The vertical singlet–triplet gap of cis-hex-3-ene-1,5-diyne, by partitioning

cis-Hex-3-ene-1,5-diyne, C₆H₄, has the SMILES C#C/C=C\C#C, whose order numbers its heavy atoms. It is held planar, with these (y, z) in Å and their images under y → −y: C1 (2.23, −1.06), C2 (1.50, −0.10), C3 (0.68, 1.06), H on C1 (2.86, −1.92). The other hydrogens lie on the outer bisectors, with C–H = 1.09 Å. Ĥ is the Coulomb Hamiltonian of 6 π electrons (34 more are frozen) in 6 orbitals: π₁² π₂² π₃² of Hartree–Fock (RHF) in cc-pVDZ, and the 3 virtual π combinations closest to the STO-3G space. Its rounded integrals define a finite-basis problem, not the continuum one. Energies are in mEh, with totals counted from E(RHF) = −229.400 Eh. The Fock levels are π₁ −492 (25% each on C3 and C4), π₂ −419 (26% each on C2 and C5), π₃ −324 (22% each on C3 and C4), π₄ 165 (30% each on C3 and C4), π₅ 375 (25% each on C2 and C5) and π₆ 464 (20% each on C2 and C5). Percentages are uncertified weights of orbitals on atoms and, below, of vectors in excitations i → a of the RHF determinant (only the largest are listed). The active orbitals are then relaxed to minimize the mean energy of the two states below (CASSCF), and keep their names.

Bound G = E(triplet) − E(singlet) between the lowest states of each spin in these orbitals (labels in C₂v), from growing sets of perturbatively selected configurations. Bounds are rounded outwards. Widths are taken from the printed bounds; other table entries, intermediate steps and diagnostics use unrounded values.

As an exception, the bounds on G come from the printed bounds on the two energies. The Ritz bound U is rounded up.

Each set starts from the heaviest configuration in its spin's lowest state, as found by an untimed diagonalization. The kept configurations give a Ritz bound U, with residual r. Replacing Ĥ's block among the others by anything smaller gives a lower bound, as a small Schur complement. Two choices are a flat floor q, and a scaled diagonal U + κ(D − U), with D each configuration's mean energy. The best q and κ are found from that whole block, and proved by Cholesky factorizations. For small r, the scaled bound is usually about U − e₂/κ, where e₂ = Σr²/(D − U) is the second-order correction.

The singlet (92 ¹A₁ states) starts from RHF's occupations. Its largest second-order terms are 8.99 (π₃² → π₄²), 8.11 (π₁ π₃ → π₄ π₆) and 7.18 (π₂ π₃ → π₄ π₅). With a residual norm of 230.47 and q = 182, the flat bound is 92.20 − √(89.80² + 230.47²) ≈ −155.2.
kept | ms | U | ‖r‖ | q | flat bound | e₂ | κ | scaled bound | state that limits κ
1 | 3 | 2.4 | 230 | 182 | −155.2 | 61.6 | 0.30 | −130.2 | 26% π₃² → π₄²
4 | 2 | −16.9 | 218 | 265 | −141.3 | 47.5 | 0.44 | −109.2 | 11% π₁² → π₄²
6 | 2 | −31.6 | 190 | 271 | −128.4 | 34.1 | 0.46 | −99.5 | 13% π₁ π₃ → π₄²
15 | 2 | −54.1 | 140 | 301 | −124.6 | 15.8 | 0.50 | −93.1 | 6.9% π₂ π₃² → π₄ π₅²
25 | 2 | −67.9 | 82.6 | 311 | −92.8 | 4.46 | 0.54 | −77.7 | 7.4% π₁ π₃² → π₄² π₅
42 | 3 | −72.0 | 39.5 | 313 | −76.9 | 0.902 | 0.57 | −73.8 | 9.4% π₂ π₃² → π₄ π₅²
With 25 kept, the scaled bound is 4.6 under the uncertified −73.056, and the flat one 20. Plain U − e₂ is no bound: with 1 kept it gives −59.2, above that −73.056.

The triplet (99 ³B₂ states) starts from π₃ → π₄. Its largest second-order terms are 14.4 (π₂ → π₅), 14.2 (π₁ → π₄) and 11.8 (π₁ → π₆). With a residual norm of 216.67 and q = 164, the flat bound is 149.17 − √(14.83² + 216.67²) ≈ −68.1.
kept | ms | U | ‖r‖ | q | flat bound | e₂ | κ | scaled bound | state that limits κ
1 | 2 | 134.4 | 217 | 164 | −68.1 | 85.7 | 0.10 | −50.5 | 54% π₁ → π₄
3 | 2 | 113.7 | 212 | 277 | −34.1 | 61.1 | 0.31 | −11.8 | 31% π₂ π₃ → π₄²
7 | 3 | 91.7 | 188 | 295 | −24.2 | 37.7 | 0.36 | 4.8 | 28% π₂ π₃ → π₄²
19 | 3 | 81.5 | 178 | 318 | −38.4 | 34.3 | 0.43 | 2.7 | 27% π₂ π₃ → π₄²
26 | 3 | 57.9 | 115 | 501 | 23.6 | 11.6 | 0.54 | 33.9 | 13% π₂² → π₄ π₅
45 | 3 | 46.1 | 65.3 | 625 | 37.7 | 3.05 | 0.61 | 40.5 | 16% π₂² → π₅ π₆
With 26 kept, the scaled bound is 8.5 under the uncertified 42.362, and the flat one 19. Plain U − e₂ is no bound: with 1 kept it gives 48.7, above that 42.362. Ignoring the signs outside the kept 26, as Gershgorin's discs do, would cut κ from 0.54 to 0.02.

Factorizations show that no other symmetry of either spin in this space falls below its bound. Row by row, with the better lower bound, G lies in [−52.9, 264.6], [5.1, 222.9], [36.4, 191.2], [56.8, 174.6], [101.8, 135.6] and [112.5, 119.9]. The last is [3.06, 3.27] eV, with a width of 6.4% of the uncertified |G| = 115.4 mEh. In this space the singlet is lower, as row 2 is the first to show.

Varying C3–C4 (moving its two sides rigidly), with new orbitals and about 45% kept:
C3–C4 | singlet | energy | triplet | energy | G
1.20 Å | ¹A₁, 91% RHF's occupations | [−38.0, −36.5] | ³B₂, 79% π₃ → π₄ | [119.1, 125.0] | [155.6, 163.0]
1.36 Å | ¹A₁, 89% RHF's occupations | [−73.8, −72.0] | ³B₂, 81% π₃ → π₄ | [40.5, 46.1] | [112.5, 119.9]
1.50 Å | ¹A₁, 86% RHF's occupations | [−57.5, −55.1] | ³B₂, 83% π₃ → π₄ | [23.8, 29.1] | [78.9, 86.6]
1.60 Å | ¹A₁, 83% RHF's occupations | [−34.2, −31.4] | ³B₂, 84% π₃ → π₄ | [28.1, 33.3] | [59.5, 67.5]

So G falls at each step from 1.20 Å to 1.60 Å.